Ground-state bootstrap of an anharmonic well in a magnetic field

A spinless particle of unit mass and charge moves in ℝ², with ħ = 1, in a uniform field B = 1 across the plane. H = ½(p − A)² + V, with A = ½B(−y, x) and
  V = 0.5(x² − 1)² + 0.5x + y² + 3x²y².
Bound the ground energy E₀ on both sides.

Bounds, including those on V and trial energies, are rounded outwards (lower ones down, upper ones up). Widths, growth factors and percentages come from the printed numbers, and keep two significant digits.

Expanded,
  H = 0.5p_x² + 0.5p_y² − 0.5xp_y + 0.5yp_x + 0.5x⁴ + 3x²y² − 0.875x² + 1.125y² + 0.5x + 0.5.
Means are averaged over the symmetry y → −y with complex conjugation. The equations of motion are
  i[H, x] = p_x + 0.5y
  i[H, y] = p_y − 0.5x
  i[H, p_x] = 0.5p_y − 2x³ − 6xy² + 1.75x − 0.5
  i[H, p_y] = −0.5p_x − 6x²y − 2.25y
and stationarity gives
  O = y: ⟨p_y⟩ − 0.5⟨x⟩ = 0
  O = p_x: 0.5⟨p_y⟩ − 2⟨x³⟩ − 6⟨xy²⟩ + 1.75⟨x⟩ − 0.5 = 0
  O = xy: ⟨xp_y⟩ + ⟨yp_x⟩ − 0.5⟨x²⟩ + 0.5⟨y²⟩ = 0
  O = xp_x: ⟨p_x²⟩ + 0.5⟨xp_y⟩ + 0.5⟨yp_x⟩ − 2⟨x⁴⟩ − 6⟨x²y²⟩ + 1.75⟨x²⟩ − 0.5⟨x⟩ = 0
  O = yp_y: ⟨p_y²⟩ − 0.5⟨xp_y⟩ − 0.5⟨yp_x⟩ − 6⟨x²y²⟩ − 2.25⟨y²⟩ = 0
No operator lowers the ground energy, so ⟨O†[H, O]⟩ ≥ 0:
  O = x − iy: −⟨xp_y⟩ + ⟨yp_x⟩ + 0.5⟨x²⟩ + 0.5⟨y²⟩ + 1 ≥ 0
  O = p_x + ip_y: −0.5⟨p_x²⟩ − 0.5⟨p_y²⟩ + 2⟨x³p_y⟩ − 6⟨x²yp_x⟩ + 6⟨xy²p_y⟩ − 1.75⟨xp_y⟩ − 2.25⟨yp_x⟩ + 0.5⟨p_y⟩ + 6⟨x²⟩ + 3⟨y²⟩ + 0.25 ≥ 0
  O = p_x − ip_y: 0.5⟨p_x²⟩ + 0.5⟨p_y²⟩ − 2⟨x³p_y⟩ + 6⟨x²yp_x⟩ − 6⟨xy²p_y⟩ + 1.75⟨xp_y⟩ + 2.25⟨yp_x⟩ − 0.5⟨p_y⟩ + 6⟨x²⟩ + 3⟨y²⟩ + 0.25 ≥ 0
  O = p_x − ix: −⟨p_x²⟩ + 0.5⟨xp_y⟩ − 0.5⟨yp_x⟩ − 2⟨x⁴⟩ − 6⟨x²y²⟩ + 4.75⟨x²⟩ + 3⟨y²⟩ − 0.5⟨x⟩ − 0.375 ≥ 0
  O = p_y − iy: −⟨p_y²⟩ + 0.5⟨xp_y⟩ − 0.5⟨yp_x⟩ − 6⟨x²y²⟩ + 3⟨x²⟩ − 2.25⟨y²⟩ + 1.625 ≥ 0
Products of x and p are Weyl-ordered.

The lowest Landau level and V ≥ −0.529, which a sum of squares proves, give E₀ ≥ −0.029. With mixed moments, H equals 0.9 + v†Gv, where the positive pivots of G's Gaussian elimination show that it is a sum of squares:
  v = (p_y, ip_x, ixy, x², iy, x, 1), G = [0.5, −0.24, 0.15, 0, −0.73, −0.25, 0; −0.24, 0.5, 0, −0.17, 0.25, 0.27, 0.19; 0.15, 0, 3, −0.03, 0, −0.05, 0.04; 0, −0.17, −0.03, 0.5, 0.04, 0, −0.54; −0.73, 0.25, 0, 0.04, 1.125, 0.33, −0.05; −0.25, 0.27, −0.05, 0, 0.33, 0.205, 0.005; 0, 0.19, 0.04, −0.54, −0.05, 0.005, 0.6], pivots ≈ 0.50, 0.38, 2.9, 0.42, 0.014, 0.0093, 0.013
So E₀ ≥ 0.9.

By themselves, squares O†O with O above weight 2 add nothing, since their leading terms can't cancel. They count in the rows that impose both ⟨O†O⟩ ≥ 0 and ⟨O†[H, O]⟩ ≥ 0. The weights are 1 for x and y and 2 for each momentum. The table has the least and greatest ⟨H⟩ that the constraints allow, for all O up to a weight, from exactly checked semidefinite duals. The width between them is relative to E₀ − min V ≈ 2.16.

constraints | free moments | lower | upper | width | seconds
squares only | 16 | 0.93 | none | — | 0.05
both, weight 2 | 13 | 0.93 | 2.78 | 0.86 | 0.08
both, weight 3 | 27 | 1.620 | 1.730 | 0.051 | 0.2
both, weight 4 | 43 | 1.63441 | 1.6376 | 0.0015 | 1
both, weight 5 | 70 | 1.63454814 | 1.6345573 | 4.2×10⁻⁶ | 4
both, weight 6 | 99 | 1.63454878 | 1.63454886 | 3.7×10⁻⁸ | 23

A trial state with 46 oscillator states a mode gives E₀ ≤ 1.63454880. With constraints left out at weight 4, each bound's distance from the opposite end of the best interval, [1.63454878, 1.63454880], grows by the factor in brackets:

restriction | lower | upper
momenta appear in no product | 1.605 (×210) | 2.50 (×280)
no product of two momenta | 1.63381 (×5.3) | 1.6393 (×1.6)
no O above weight 2 mixes variables | 1.595 (×280) | 1.81 (×58)
⟨O†[H, O]⟩ ≥ 0 only to weight 3, stationarity kept | 1.6253 (×67) | 1.727 (×30)
⟨O†O⟩ only to weight 3 | 1.6296 (×36) | 1.677 (×14)

With ⟨H⟩ at most the trial state's energy, the constraints bound other means, beside uncertified values.

mean of | certified at weight 4 | an optimum with squares only
L = xp_y − yp_x | [0.0875, 0.0886] | 0.21
x² + y² | [0.7440, 0.7458] | 1.38
x | [−0.3666, −0.3644] | −0.080
x² − y² | [0.2801, 0.2820] | 0.76
(x² + y²)² | [1.0070, 1.0097] | not fixed

The trial states (x + iy)ᵐ exp(−(x² + y²)/4v) have energies
  m = 0: 0.25/v + 0.5 + 0.25v + 4.5v² ≤ 1.814 at v = 0.29
  m = 1: 0.5/v + 0.5v + 13.5v² ≤ 2.966 at v = 0.26
At B = 0, weight 4 and a trial state put the ground energy in [1.56194, 1.56207], so the diamagnetic shift is in [0.072478, 0.072609]. Keeping the zero-field state adds B²⟨x² + y²⟩/8 ≈ 0.0945, which is 30% above the shift's upper bound. In other fields, at weight 4:

B | E₀ | ⟨xp_y − yp_x⟩
0.5 | [1.5803, 1.5838] | [0.0415, 0.0431]
1.5 | [1.7212, 1.7239] | [0.1415, 0.1449]
2 | [1.8366, 1.8387] | [0.2089, 0.2125]